Weighted clusters for the spin-1/2 XY model in a field on the bond-decorated lonsdaleite lattice, J = (1, 1), Δ = 0, h = 0.5

Spins 1/2 sit on the infinite lonsdaleite lattice with an extra site on every bond. Its 3D cell has twelve sites (A1 to A4, B1 to B6, C1, C2), and B3(0,1,0) is B3 shifted by (0,1,0) cells. Each cell's 16 bonds form two symmetry classes:
class 1, J₁ = 1: A1–B1, A1–B2, A1–B3(0,1,0), A2–B1, A2–B2(1,0,0), A2–B3, A3–B4, A3–B5(−1,0,0), A3–B6, A4–B4, A4–B5, A4–B6(0,−1,0) (making sheets)
class 2, J₂ = 1: A1–C1, A2–C2, A3–C1, A4–C2(0,0,1) (making three-site paths)
H = Σ J (SˣᵢSˣⱼ + SʸᵢSʸⱼ + Δ SᶻᵢSᶻⱼ) − h Σ Sᶻᵢ counts each bond once, with Δ = 0, h = 0.5 and ħ = 1. Bound the ground-state energy per site, e.

Bounds are rounded outwards (lower ones down, upper ones up), and the levels in the term-by-term sum down. Gaps and percentages come from the printed numbers.

Let t₁, t₂ be the means of ⟨SˣSˣ + SʸSʸ⟩ over each class, z₁, z₂ those of ⟨SᶻSᶻ⟩ over each class and m(A), m(B), m(C) those of ⟨Sᶻ⟩ over each letter's sites. Then e = t₁ + (1/3)t₂ − (1/6)m(A) − 0.25 m(B) − (1/12)m(C). Let each bond take the field 0.125 |J| from an A site, 0.25 |J| from a B site and 0.25 |J| from a C site. One bond splits by its total Sᶻ, with levels ±√(0.5² + 0.0625²), −0.1875, 0.1875. Term by term, e ≥ −(4/3) × 0.5039 > −0.6719.

Any state bounds e from above. These repeat a unit along the given cell vectors, perhaps with commuting or disjoint gates on top, so that interval arithmetic can evaluate them on the infinite lattice.
optimized unit | repeated by | e ≤
twelve unentangled spins | (1,0,0) (0,1,0) (0,0,1) | −0.3841
twelve spins with 16 commuting gates exp(−iθSᶻSᶻ), one a bond, in local axes | (1,0,0) (0,1,0) (0,0,1) | −0.4161
one 16-site and one 8-site cluster | (1,2,0) (1,1,−1) (1,0,0) | −0.4092
one 16-site and one 8-site cluster joined by five 4-site gates | (1,2,0) (1,0,0) (0,0,1) | −0.4215

For Anderson's cluster bound, spread one cell's total couplings, 12 for t₁, 4 for t₂, 0 for z₁, 0 for z₂, −2 for m(A), −3 for m(B) and −1 for m(C), over the matching terms in a cluster, to make an operator W. Averaged over its symmetry copies, ⟨W⟩ = 12e in the ground state, so e ≥ λ/12 for its lowest eigenvalue λ. The weights can be tuned, and other terms added with weights that cancel over equivalent places, since neither changes that average. These are six of 47 clusters tried with tuned weights, each the best trade-off of bound and simplicity in its size range, except IV, picked as a weaker contrast:
I, A1 with its four neighbours: A1, C1, B1, B2, B3(0,1,0)
II, A1 with its four neighbours and two further sites: A1, B1, C1, B2, B3(0,1,0), A2, A3
III, A1 with its four neighbours and four further sites: A1, C1, A3, B1, B2, B3(0,1,0), A2, A2(−1,0,0), A2(0,1,0)
IV, C1 with its two neighbours and six further sites: C1, A1, A3, B1, B2, B4, B6, B3(0,1,0), B5(−1,0,0)
V, A1 with its four neighbours and seven further sites: A1, C1, A3, B1, B2, B3(0,1,0), A2, A2(−1,0,0), A2(0,1,0), B4, B6, B5(−1,0,0)
VI, B1 with its two neighbours and eleven further sites: B1, A2, A1, C1, B2, B3(0,1,0), C2, B3, B2(1,0,0), A3, A1(1,0,0), A1(0,−1,0), A2(−1,0,0), A2(0,1,0)

The table has certified lower bounds on e, with the number of free weights in brackets. The gap is from a row's best bound to the best trial state's energy, relative to that energy's magnitude, 0.4215.
cluster | sites | bonds by class | equal weights | tuned weights | added pair terms | added three-site terms | gap | seconds
I | 5 | 3+1 | −0.4610 | none free | none free | none free | 9.4% | <0.1
II | 7 | 4+2 | −0.4737 | −0.4478 (9) | −0.4466 (15) | −0.4460 (42) | 5.8% | 0.9
III | 9 | 6+2 | −0.4687 | −0.4415 (6) | none free | −0.4415 (8) | 4.7% | 1
IV | 9 | 6+2 | −0.4514 | none free | none free | none free | 7.1% | 0.4
V | 12 | 9+2 | −0.4654 | −0.4387 (9) | −0.4383 (15) | −0.4381 (57) | 3.9% | 11
VI | 14 | 10+3 | −0.4604 | −0.4365 (21) | −0.4335 (71) | not run | 2.8% | 70
On VI, tuned weights close 61% of the gap from −0.4604 and added pair terms 7.7%. The 7 sites of II beat the 9 of IV by 0.0054.

Number the sites of V from 1 to 12. Each row's terms share its weight evenly.
for | terms | equal weight | mean in a ground state of that W | tuned weight
t₁ | 1–4, 1–5, 1–6 | 4 | −0.254 | 8.3
t₁ | 3–10, 3–11, 3–12 | 4 | −0.249 | 0.7
t₁ | 4–7, 5–8, 6–9 | 4 | −0.372 | 3
t₂ | 1–2 | 2 | −0.239 | 2.3
t₂ | 2–3 | 2 | −0.262 | 1.7
z₁ | 1–4, 1–5, 1–6 | 0 | −0.050 | −0.3
z₁ | 3–10, 3–11, 3–12 | 0 | −0.066 | 0.8
z₁ | 4–7, 5–8, 6–9 | 0 | −0.127 | −0.5
z₂ | 1–2 | 0 | −0.037 | 0.6
z₂ | 2–3 | 0 | −0.069 | −0.6
m(A) | 1 | −0.4 | 0.047 | −1.4
m(A) | 3 | −0.4 | −0.021 | −0.4
m(A) | 7, 8, 9 | −1.2 | 0.139 | −0.2
m(B) | 4, 5, 6 | −1.5 | 0.073 | −2.8
m(B) | 10, 11, 12 | −1.5 | 0.362 | −0.2
m(C) | 2 | −1 | 0.254 | −1
Equal weights let t₁ be −0.372 on 4–7 but −0.249 on the equivalent 3–10. Tuning gives these two terms the weights 1.0 and 0.23, and both means become −0.267 in a mixture of the tuned W's lowest states. For total Sᶻ = 0, 1, 2, 3, 4, W's lowest levels are −5.2280, −5.2605, −5.2655, −5.2029, −5.0052, and no other sector goes below the least of them. With these rounded weights, interval Cholesky factorization proves W ≥ −5.2655, so e ≥ −0.4388. The table's −0.4387 comes from a separate certificate, with the weights tuned to seven decimals.

That optimum still tells apart operators that the lattice makes equivalent. Added terms equalize the set below, the best of up to four tried, using one of the six further free weights.
added terms | mean beforehand | weight
SˣSˣ + SʸSʸ on 4–5, 4–6, 5–6 | 0.204 | −0.719
SˣSˣ + SʸSʸ on 10–11, 10–12, 11–12 | 0.213 | 0.719
The 16 earlier weights are now 7.061, 2.079, 2.86, 2.459, 1.541, 0.565, −0.264, −0.301, 0.107, −0.107, −1.38, −0.369, −0.251, −2.997, −0.003, −1. With this rounding, W ≥ −5.2609, so e ≥ −0.4385, a gain of 0.0003. The table's −0.4383 comes from a separate certificate, with all 15 free weights tuned to seven decimals.

The best lower bound is the table's entry for VI with added pair terms, whose certificate isn't printed. So −0.4335 ≤ e ≤ −0.4215, which is 0.0374 to 0.0494 below the unentangled state's −0.3841. Diagonalizing 12 sites with periods (1,0,0) (0,1,0) (0,0,1) gives an uncertified −0.4407, which the lower bound rules out for the infinite lattice.
uncertified mean | optimum of cluster VI | best trial state | difference × coefficient in e
t₁ | −0.2591 | −0.2520 | 0.0071
t₂ | −0.2681 | −0.2516 | 0.0055
z₁ | −0.0386 | −0.0331 | 0.0000
z₂ | −0.0415 | −0.0331 | 0.0000
m(A) | 0.0644 | 0.0697 | −0.0009
m(B) | 0.2231 | 0.2223 | 0.0002
m(C) | 0.2215 | 0.2225 | −0.0001
The last column adds up to 0.0118, which differs from cluster VI's gap of 0.0120 owing to rounding.

Retuning cluster V, without added terms, at other values of h gives these bounds, beside some of its uncertified means:
h | e ≥ | m(A) | m(B) | m(C)
0.1 | −0.3947 | 0.01 | 0.05 | 0.05
0.3 | −0.4101 | 0.03 | 0.14 | 0.15
0.7 | −0.4768 | 0.11 | 0.27 | 0.28
0.9 | −0.5261 | 0.16 | 0.31 | 0.32
1.3 | −0.6590 | 0.38 | 0.44 | 0.44
Used as a trial state at another h, the original ground state has energy e + (−(1/3)m(A) − 0.5 m(B) − (1/6)m(C))(h − 0.5), which can't be below that row's bound. Since e ≤ −0.4215, h = 0.9 gives (1/3)m(A) + 0.5 m(B) + (1/6)m(C) ≤ (−0.5261 + 0.4215)/(−0.4) ≤ 0.262 and h = 0.1 gives (1/3)m(A) + 0.5 m(B) + (1/6)m(C) ≥ (−0.3947 + 0.4215)/0.4 ≥ 0.067.